Where Temple's bound loses for ¹A₁, ³B₂ and ¹B₂ in Be₂H⁷⁺ (equilateral triangle, R = 0.5 bohr)

Two electrons move in the continuum around fixed nuclei: Be(1), Be(2) and H form an equilateral triangle of side R, where R = 0.5. In atomic units Ĥ = h₁ + h₂ + 1/r₁₂, with h = −∇²/2 − 4/r_Be(1) − 4/r_Be(2) − 1/r_H. Energies omit the nuclear repulsion, 2·4/0.5 + 16/0.5 = 48. The point group is C2v, with Be(1) at (0, 0.25, −0.05), Be(2) at (0, −0.25, −0.05) and H at (0, 0, 0.38). In each of the sectors ¹A₁ (totally symmetric), ³B₂ (transforming like y) and ¹B₂, the levels are E₀ ≤ E₁ ≤ …, with each multiplet counted once. How is a trial function's residual spread over kinetic energy, and what does weighting it gain?

Bounds are rounded outwards (lower ones and ρ down, upper ones up), and gaps and percentages come from the printed numbers. Gaps, w and w·m are rounded up, and shares of ‖r‖² down.

Certified lower bounds on the levels of h include −19.788 (1a₁), −12.391 (1b₂), −8.873 (2a₁), −6.861 (3a₁), −4.956 (2b₂) and −4.584 (3b₂). Their sums bound the levels of Ĥ, as the repulsion is positive. Bazley's projection, 1/r₁₂ ≥ (Q r₁₂ Q)⁻¹ with Q spanned by the pairs of 39 orbitals, restores part of it:

sector | some low configurations without repulsion | Bazley's E₀ ≥ | Bazley's E₁ ≥
¹A₁ | (1a₁)² −39.576, 1a₁ 2a₁ −28.661, 1a₁ 3a₁ −26.649 | −37.157 | −26.976
³B₂ | 1a₁ 1b₂ −32.179, 1a₁ 2b₂ −24.744, 1a₁ 3b₂ −24.372 | −30.591 | −23.883
¹B₂ | 1a₁ 1b₂ −32.179, 1a₁ 2b₂ −24.744, 1a₁ 3b₂ −24.372 | −29.722 | −23.805

For a normalized ψ of K symmetrized correlated Gaussians, λ = ⟨Ĥ⟩ is an upper bound and r = (Ĥ − λ)ψ is the residual. If λ < ρ ≤ E₁, then (Ĥ − E₀)(Ĥ − ρ) ≥ 0, which gives Temple's E₀ ≥ λ − ‖r‖²/(ρ − λ). Even with half its kinetic energy, h is certified to stay above −29. So with T the electrons' kinetic energy and any s > 0, Ĥ + c ≥ (T + s)/2 for c = 58 + s/2. Dividing the product by Ĥ + c discounts the residual's short wavelengths, and gives the weighted bound E₀ ≥ λ − μ(ρ + c)/(ρ − λ) for a certified μ ≥ 2⟨r|(T + s)⁻¹|r⟩. Both norms are rounded up far enough to cover the rounding of λ.

Both norms come from m(t) = ⟨r|exp(−tT)|r⟩, in which kinetic energies above about 1/t are damped: ‖r‖² = m(0), and μ must be at least 2∫exp(−st)m(t)dt over t > 0. That integrand is convex, so trapezoids overestimate it, and any μ ≥ Σ w·m will do. The weight w is exp(−st) times the lengths of the intervals beside t, with 2/s for the unbounded one. Each sector's first table has m for several bases, and that sum for the largest, all rounded up. Its second compares some smaller bases' gaps with their error, estimated by the height δ of their λ above the best one.

¹A₁ has ρ = −26.976, s = 10 and c = 63:

t | m, K = 16 | m, K = 64 | m, K = 256 | w | w·m
0 | 31.7 | 5.72 | 1.22 | 2.00×10⁻⁷ | 2.44×10⁻⁷
2×10⁻⁷ | not computed | not computed | 0.0484 | 1.00×10⁻⁶ | 4.84×10⁻⁸
1×10⁻⁶ | not computed | 1.23 | 0.0106 | 4.80×10⁻⁶ | 5.09×10⁻⁸
5×10⁻⁶ | not computed | 0.381 | 0.00346 | 1.90×10⁻⁵ | 6.58×10⁻⁸
2×10⁻⁵ | 9.82 | 0.165 | 0.00156 | 9.50×10⁻⁵ | 1.49×10⁻⁷
0.0001 | 3.55 | 0.0475 | 0.000636 | 0.000480 | 3.06×10⁻⁷
0.0005 | 1.46 | 0.0131 | 0.000242 | 0.00190 | 4.60×10⁻⁷
0.002 | 0.519 | 0.00427 | 8.36×10⁻⁵ | 0.00932 | 7.80×10⁻⁷
0.01 | 0.114 | 0.000818 | 1.40×10⁻⁵ | 0.0435 | 6.09×10⁻⁷
0.05 | 0.0124 | 7.56×10⁻⁵ | 1.10×10⁻⁶ | 0.116 | 1.28×10⁻⁷
0.2 | 0.00181 | 8.31×10⁻⁶ | 9.38×10⁻⁸ | 0.0474 | 4.45×10⁻⁹

The sum is at most 2.85×10⁻⁶. With μ = 2.85×10⁻⁶ and λ = −36.9922903 the gap is 2.85×10⁻⁶·36.024/10.0162903 ≤ 0.0000103, against Temple's 1.22/10.0162903 ≤ 0.122. So E₀ ∈ [−36.9923006, −36.9922903].

K | λ | δ | ‖r‖² | μ | Temple gap/δ | weighted gap/δ
4 | −36.873 | 0.119 | 106 | 0.269 | 90 | 8.2
8 | −36.964 | 0.0283 | 69.3 | 0.0735 | 245 | 9.4
16 | −36.9853 | 0.00699 | 31.7 | 0.0174 | 453 | 9.0
32 | −36.99165 | 0.000640 | 11.9 | 0.00185 | 1856 | 10
64 | −36.992230 | 6.03×10⁻⁵ | 5.72 | 0.000167 | 9471 | 10

³B₂ has ρ = −23.883, s = 10 and c = 63:

t | m, K = 16 | m, K = 64 | m, K = 256 | w | w·m
0 | 38.2 | 5.71 | 1.24 | 2.00×10⁻⁷ | 2.48×10⁻⁷
2×10⁻⁷ | not computed | not computed | 0.0873 | 1.00×10⁻⁶ | 8.73×10⁻⁸
1×10⁻⁶ | not computed | not computed | 0.0237 | 4.80×10⁻⁶ | 1.14×10⁻⁷
5×10⁻⁶ | not computed | 0.426 | 0.00832 | 1.90×10⁻⁵ | 1.59×10⁻⁷
2×10⁻⁵ | 14.2 | 0.179 | 0.00381 | 9.50×10⁻⁵ | 3.62×10⁻⁷
0.0001 | 5.06 | 0.0572 | 0.00161 | 0.000480 | 7.73×10⁻⁷
0.0005 | 1.65 | 0.0175 | 0.000552 | 0.00190 | 1.05×10⁻⁶
0.002 | 0.518 | 0.00673 | 0.000192 | 0.00932 | 1.79×10⁻⁶
0.01 | 0.102 | 0.00137 | 3.61×10⁻⁵ | 0.0435 | 1.58×10⁻⁶
0.05 | 0.0109 | 0.000126 | 2.67×10⁻⁶ | 0.116 | 3.10×10⁻⁷
0.2 | 0.000877 | 1.29×10⁻⁵ | 1.85×10⁻⁷ | 0.0474 | 8.77×10⁻⁹

The sum is at most 6.49×10⁻⁶. With μ = 6.49×10⁻⁶ and λ = −30.5551349 the gap is 6.49×10⁻⁶·39.117/6.6721349 ≤ 0.0000381, against Temple's 1.24/6.6721349 ≤ 0.186. So E₀ ∈ [−30.5551730, −30.5551349].

K | λ | δ | ‖r‖² | μ | Temple gap/δ | weighted gap/δ
1 | −28.704 | 1.85 | 211 | 3.25 | 24 | 14
2 | −30.052 | 0.503 | 178 | 1.01 | 57 | 13
4 | −30.383 | 0.172 | 119 | 0.345 | 106 | 12
8 | −30.517 | 0.0381 | 63.6 | 0.0813 | 252 | 13

¹B₂ has ρ = −23.805, s = 10 and c = 63:

t | m, K = 16 | m, K = 64 | m, K = 256 | w | w·m
0 | 36.0 | 6.03 | 1.44 | 2.00×10⁻⁷ | 2.88×10⁻⁷
2×10⁻⁷ | not computed | not computed | 0.116 | 1.00×10⁻⁶ | 1.16×10⁻⁷
1×10⁻⁶ | not computed | not computed | 0.0304 | 4.80×10⁻⁶ | 1.46×10⁻⁷
5×10⁻⁶ | not computed | 0.729 | 0.0117 | 1.90×10⁻⁵ | 2.23×10⁻⁷
2×10⁻⁵ | not computed | 0.330 | 0.00478 | 9.50×10⁻⁵ | 4.55×10⁻⁷
0.0001 | 5.49 | 0.106 | 0.00182 | 0.000480 | 8.74×10⁻⁷
0.0005 | 2.01 | 0.0296 | 0.000695 | 0.00190 | 1.33×10⁻⁶
0.002 | 0.790 | 0.00980 | 0.000234 | 0.00932 | 2.19×10⁻⁶
0.01 | 0.156 | 0.00189 | 3.70×10⁻⁵ | 0.0435 | 1.61×10⁻⁶
0.05 | 0.0158 | 0.000172 | 3.07×10⁻⁶ | 0.116 | 3.57×10⁻⁷
0.2 | 0.00119 | 1.14×10⁻⁵ | 2.27×10⁻⁷ | 0.0474 | 1.08×10⁻⁸

The sum is at most 7.60×10⁻⁶. With μ = 7.60×10⁻⁶ and λ = −29.4996423 the gap is 7.60×10⁻⁶·39.195/5.6946423 ≤ 0.0000524, against Temple's 1.44/5.6946423 ≤ 0.253. So E₀ ∈ [−29.4996947, −29.4996423].

K | λ | δ | ‖r‖² | μ | Temple gap/δ | weighted gap/δ
4 | −29.314 | 0.186 | 113 | 0.383 | 110 | 15
8 | −29.451 | 0.0486 | 62.0 | 0.104 | 226 | 15
16 | −29.489 | 0.0106 | 36.0 | 0.0261 | 598 | 17
32 | −29.4982 | 0.00144 | 19.3 | 0.00367 | 2354 | 18
64 | −29.49950 | 0.000142 | 6.03 | 0.000377 | 7457 | 18

At most 2.72 m(t) of ‖r‖² can lie at kinetic energies T < 1/t, so the rest lies higher. That share is shown for the largest basis, using a lower bound on its ‖r‖². The table also gives the factors by which the error and the two norms fall as K grows, and the enclosure's width relative to the ionization energy (the ion's ground energy, from a separate trial function, less this level's upper bound: −19.784 + 36.992 = 17.208 for ¹A₁, −19.784 + 30.555 = 10.771 for ³B₂, −19.784 + 29.499 = 9.715 for ¹B₂).

sector | share of ‖r‖² | K | δ falls by | μ by | ‖r‖² by | width | seconds for the largest basis
¹A₁ | 1 − 2.72·0.0484/1.21 ≥ 89% at T > 5000000 | 16 → 64 | 116 | 104 | 5.5 | 0.000060% | 77
³B₂ | 1 − 2.72·0.0873/1.23 ≥ 80% at T > 5000000 | 2 → 8 | 13 | 12 | 2.8 | 0.00035% | 75
¹B₂ | 1 − 2.72·0.116/1.43 ≥ 77% at T > 5000000 | 16 → 64 | 75 | 69 | 6.0 | 0.00054% | 75